Bounds on LiH₆⁷⁺ (line, R = 1.5 bohr) carried over from other molecules

Two electrons move in the continuum around fixed nuclei: H(1), H(2), H(3), Li, H(4), H(5) and H(6) lie on a line in that order, with spacing R, where R = 1.5. In atomic units Ĥ = h₁ + h₂ + 1/r₁₂, with h = −∇²/2 − 1/r_H(1) − 1/r_H(2) − 1/r_H(3) − 3/r_Li − 1/r_H(4) − 1/r_H(5) − 1/r_H(6). Energies omit the nuclear repulsion, 4·1/1.5 + 2·3/1.5 + 3·1/3 + 2·3/3 + 2·1/4.5 + 2·3/4.5 + 3·1/6 + 2·1/7.5 + 1/9 ≈ 12.322. The point group is D∞h, of whose rotations about the z axis only multiples of 45° are used to sort the states. How well do certified results for other charges and sizes bound the energy E of its lowest singlet and triplet, with no new integral?

Bounds are rounded outwards (lower ones down, upper ones up), with L/κ and its weighted sum rounded down and the cost of missing charge up. Percentages come from the printed numbers.

Let another molecule have the certified lower bound L, and fit on some of these centres when enlarged κ times. Scaling gives κT − ΣZ/r + 1/r₁₂ ≥ L/κ with its charges Z, where T is the kinetic energy. Averaging over equivalent placings shares those charges out. From a library of solved molecules of comparable charge and size, a linear program picks some, with weights w that use no more repulsion than Ĥ has (Σw ≤ 1), and leave a share t = 1 − Σwκ ≥ 0 of T. If charges totalling z are missing once w is rounded down, they and tT are bounded like a hydrogenic atom, which costs z²/t for singlets and 5z²/(8t) for triplets. Then E is at least Σ wL/κ less that cost. Each row names a molecule, its charges and the centres that it is put on, and κ is the first two centres' distance here over that in the molecule (rounded up if irrational). The linear program is run with molecules of up to two, six and then seven centres, and a run is left out if it closes under a tenth of the remaining gap to the direct upper bound below.

singlets of diatomics | L | κ | Z at H(1) | Z at H(2) | Z at H(3) | Z at Li | L/κ | w
LiHe³⁺ (3, 2) on Li, H(3) | −8.620 | 1.5/3 = 0.5 | 0 | 0 | 1 | 3 | −17.240 | 0.36
Li₂⁴⁺ (3, 3) on H(1), H(2) | −10.670 | 1.5/3 = 0.5 | 1.5 | 1.5 | 0 | 0 | −21.340 | 0.073
B₂⁸⁺ (5, 5) on H(1), Li | −29.508 | 4.5/2 = 2.25 | 2.5 | 0 | 0 | 5 | −13.115 | 0.063
C₂¹⁰⁺ (6, 6) on H(1), H(2) | −44.857 | 1.5/1.25 = 1.2 | 3 | 3 | 0 | 0 | −37.381 | 0.243
C₂¹⁰⁺ (6, 6) on H(3), Li | −44.857 | 1.5/1.25 = 1.2 | 0 | 0 | 3 | 6 | −37.381 | 0.213
N₂¹²⁺ (7, 7) on H(2), Li | −57.682 | 3/1.5 = 2 | 0 | 3.5 | 0 | 7 | −28.841 | 0.045
weighted sum |  | 0.99545 | 0.996 | 0.996 | 0.999 | 2.988 | −26.9341 | 0.997

With z = 2·0.004 + 2·0.004 + 2·0.001 + 0.012 and t = 0.00455, E ≥ −26.9341 − 0.1979 = −27.1320.

singlets of up to six centres | L | κ | Z at H(1) | Z at H(2) | Z at H(3) | Z at Li | L/κ | w
B₃¹³⁺ (5, 5, 5) on H(3), Li, H(4) | −42.865 | 1.5/1 = 1.5 | 0 | 0 | 5 | 5 | −28.577 | 1/19
LiHe₂H⁶⁺ (2, 2, 3, 1) on H(1), H(2), Li, H(4) | −11.584 | 1.5/1.25 = 1.2 | 1 | 1 | 0.5 | 3 | −9.654 | 0.15
Li₃He⁹⁺ (3, 3, 2, 3) on H(3), Li, H(5), H(6) | −18.365 | 1.5/1 = 1.5 | 1.5 | 1 | 1.5 | 3 | −12.244 | 3/19
LiHe₂H⁶⁺ (3, 1, 2, 2) on Li, H(3), H(2), H(1) | −9.972 | 1.5/2 = 0.75 | 1 | 1 | 0.5 | 3 | −13.296 | 0.53
HeH₅⁵⁺ (1, 1, 2, 1, 1, 1) on H(2), H(3), Li, H(4), H(5), H(6) | −6.285 | 1.5/2 = 0.75 | 0.5 | 1 | 1 | 2 | −8.380 | 1/19
He₆¹⁰⁺ (2, 2, 2, 2, 2, 2) on H(1), H(2), H(3), Li, H(4), H(5) | −14.572 | 1.5/1.25 = 1.2 | 1 | 2 | 2 | 2 | −12.144 | 1/19
weighted sum |  | 7569/7600 | 473/475 | 473/475 | 474/475 | 1419/475 | −13.0126 | 473/475

With z = 2·2/475 + 2·2/475 + 2·1/475 + 6/475 and t = 31/7600, E ≥ −13.0126 − 0.2782 = −13.2908. From above, the library's best singlet trial function for this shape, that of BeH₆⁸⁺ (1, 1, 1, 4, 1, 1, 1) on H(1), H(2), H(3), Li, H(4), H(5), H(6), with κ = 1, has T ≤ 13.642, 1/r₁₂ ≤ 2.189 and Σ1/r ≥ 0.444 at H(1)/H(6), 0.667 at H(2)/H(5), 1.336 at H(3)/H(4) and 7.370 at Li, so E ≤ 13.642 + (2.189 − 2·0.444 − 2·0.667 − 2·1.336 − 3·7.370) ≤ −11.173.

triplets of diatomics | L | κ | Z at H(1) | Z at H(2) | Z at H(3) | Z at Li | L/κ | w
BeLi⁵⁺ (4, 3) on H(1), H(2) | −15.518 | 1.5/2 = 0.75 | 2 | 1.5 | 0 | 0 | −20.691 | 0.48
BeLi⁵⁺ (4, 3) on Li, H(3) | −15.518 | 1.5/2 = 0.75 | 0 | 0 | 1.5 | 4 | −20.691 | 0.246
N₂¹²⁺ (7, 7) on H(1), H(3) | −57.681 | 3/1.5 = 2 | 3.5 | 0 | 3.5 | 0 | −28.841 | 0.011
N₂¹²⁺ (7, 7) on H(2), Li | −57.681 | 3/1.5 = 2 | 0 | 3.5 | 0 | 7 | −28.841 | 0.079
OC¹²⁺ (8, 6) on Li, H(3) | −63.101 | 1.5/1 = 1.5 | 0 | 0 | 3 | 8 | −42.068 | 0.09
ON¹³⁺ (8, 7) on Li, H(3) | −70.569 | 1.5/1 = 1.5 | 0 | 0 | 3.5 | 8 | −47.046 | 0.09
weighted sum |  | 0.9945 | 0.9985 | 0.9965 | 0.9925 | 2.977 | −25.6377 | 0.996

With z = 2·0.0015 + 2·0.0035 + 2·0.0075 + 0.023 and t = 0.0055, E ≥ −25.6377 − 0.2619 = −25.8996.

triplets of up to six centres | L | κ | Z at H(1) | Z at H(2) | Z at H(3) | Z at Li | L/κ | w
BHeH⁶⁺ (2, 1, 5) on H(1), H(2), Li | −18.208 | 1.5/1 = 1.5 | 1 | 0.5 | 0 | 5 | −12.139 | 0.125
LiHe₂H⁶⁺ (2, 3, 1, 2) on H(3), Li, H(5), H(6) | −11.049 | 1.5/1.25 = 1.2 | 1 | 0.5 | 1 | 3 | −9.208 | 0.097
LiHe₂H⁶⁺ (3, 1, 2, 2) on Li, H(3), H(2), H(1) | −9.888 | 1.5/2 = 0.75 | 1 | 1 | 0.5 | 3 | −13.184 | 0.25
LiHe₂H⁶⁺ (3, 2, 1, 2) on Li, H(3), H(2), H(1) | −10.073 | 1.5/2 = 0.75 | 1 | 0.5 | 1 | 3 | −13.431 | 0.277
He₆¹⁰⁺ (2, 2, 2, 2, 2, 2) on H(1), H(2), H(3), Li, H(4), H(5) | −14.403 | 1.5/1.25 = 1.2 | 1 | 2 | 2 | 2 | −12.003 | 0.25
weighted sum |  | 0.99915 | 0.999 | 0.9995 | 0.999 | 2.997 | −12.4277 | 0.999

With z = 2·0.001 + 2·0.0005 + 2·0.001 + 0.003 and t = 0.00085, E ≥ −12.4277 − 0.0471 = −12.4748.

triplets of up to seven centres | L | κ | Z at H(1) | Z at H(2) | Z at H(3) | Z at Li | L/κ | w
CHeH⁷⁺ (2, 1, 6) on H(1), H(2), Li | −25.274 | 1.5/0.8 = 1.875 | 1 | 0.5 | 0 | 6 | −13.480 | 0.033
BLiH⁷⁺ (5, 1, 3) on Li, H(3), H(1) | −21.858 | 1.5/0.8 = 1.875 | 1.5 | 0 | 0.5 | 5 | −11.658 | 0.033
HeH₅⁵⁺ (1, 1, 2, 1, 1, 1) on H(2), H(3), Li, H(4), H(5), H(6) | −5.831 | 1.5/2 = 0.75 | 0.5 | 1 | 1 | 2 | −7.775 | 0.033
He₄H₂⁸⁺ (2, 1, 2, 2, 1, 2) on H(1), H(2), H(3), Li, H(4), H(5) | −11.353 | 1.5/1.25 = 1.2 | 1 | 1.5 | 1.5 | 2 | −9.461 | 0.099
H₇⁵⁺ (1, 1, 1, 1, 1, 1, 1) on H(1), H(2), H(3), Li, H(4), H(5), H(6) | −4.457 | 1.5/2 = 0.75 | 1 | 1 | 1 | 1 | −5.943 | 0.278
BeH₆⁸⁺ (1, 1, 1, 4, 1, 1, 1) on H(1), H(2), H(3), Li, H(4), H(5), H(6) | −14.491 | 1.5/1.5 = 1 | 1 | 1 | 1 | 4 | −14.491 | 0.523
weighted sum |  | 0.9988 | 0.999 | 0.999 | 0.999 | 2.997 | −11.2538 | 0.999

With z = 2·0.001 + 2·0.001 + 2·0.001 + 0.003 and t = 0.0012, E ≥ −11.2538 − 0.0422 = −11.2960. From above, the library's best triplet trial function for this shape, that of BeH₆⁸⁺ (1, 1, 1, 4, 1, 1, 1) on H(1), H(2), H(3), Li, H(4), H(5), H(6), with κ = 1, has T ≤ 9.408, 1/r₁₂ ≤ 0.744 and Σ1/r ≥ 0.467 at H(1)/H(6), 0.753 at H(2)/H(5), 1.562 at H(3)/H(4) and 4.768 at Li, so E ≤ 9.408 + (0.744 − 2·0.467 − 2·0.753 − 2·1.562 − 3·4.768) ≤ −9.716.

Solving this system directly shows the losses. In brackets is each bound's distance from the direct upper bound, relative to the ionization energy (the ion's ground energy, from a separate trial function, less this level's upper bound: −6.949 + 12.185 = 5.236 for ¹Σg⁺, −6.949 + 10.304 = 3.355 for ³Σu⁺):

spin | direct enclosure | direct, without electron repulsion | carried lower bounds | carried upper bound
singlet | [−12.1853269, −12.1853045] | −13.904 (33%) | −27.1320 (285%), −13.2908 (21%) | −11.173 (19%)
triplet | [−10.305054, −10.304922] | −10.952 (19%) | −25.8996 (465%), −12.4748 (65%), −11.2960 (30%) | −9.716 (18%)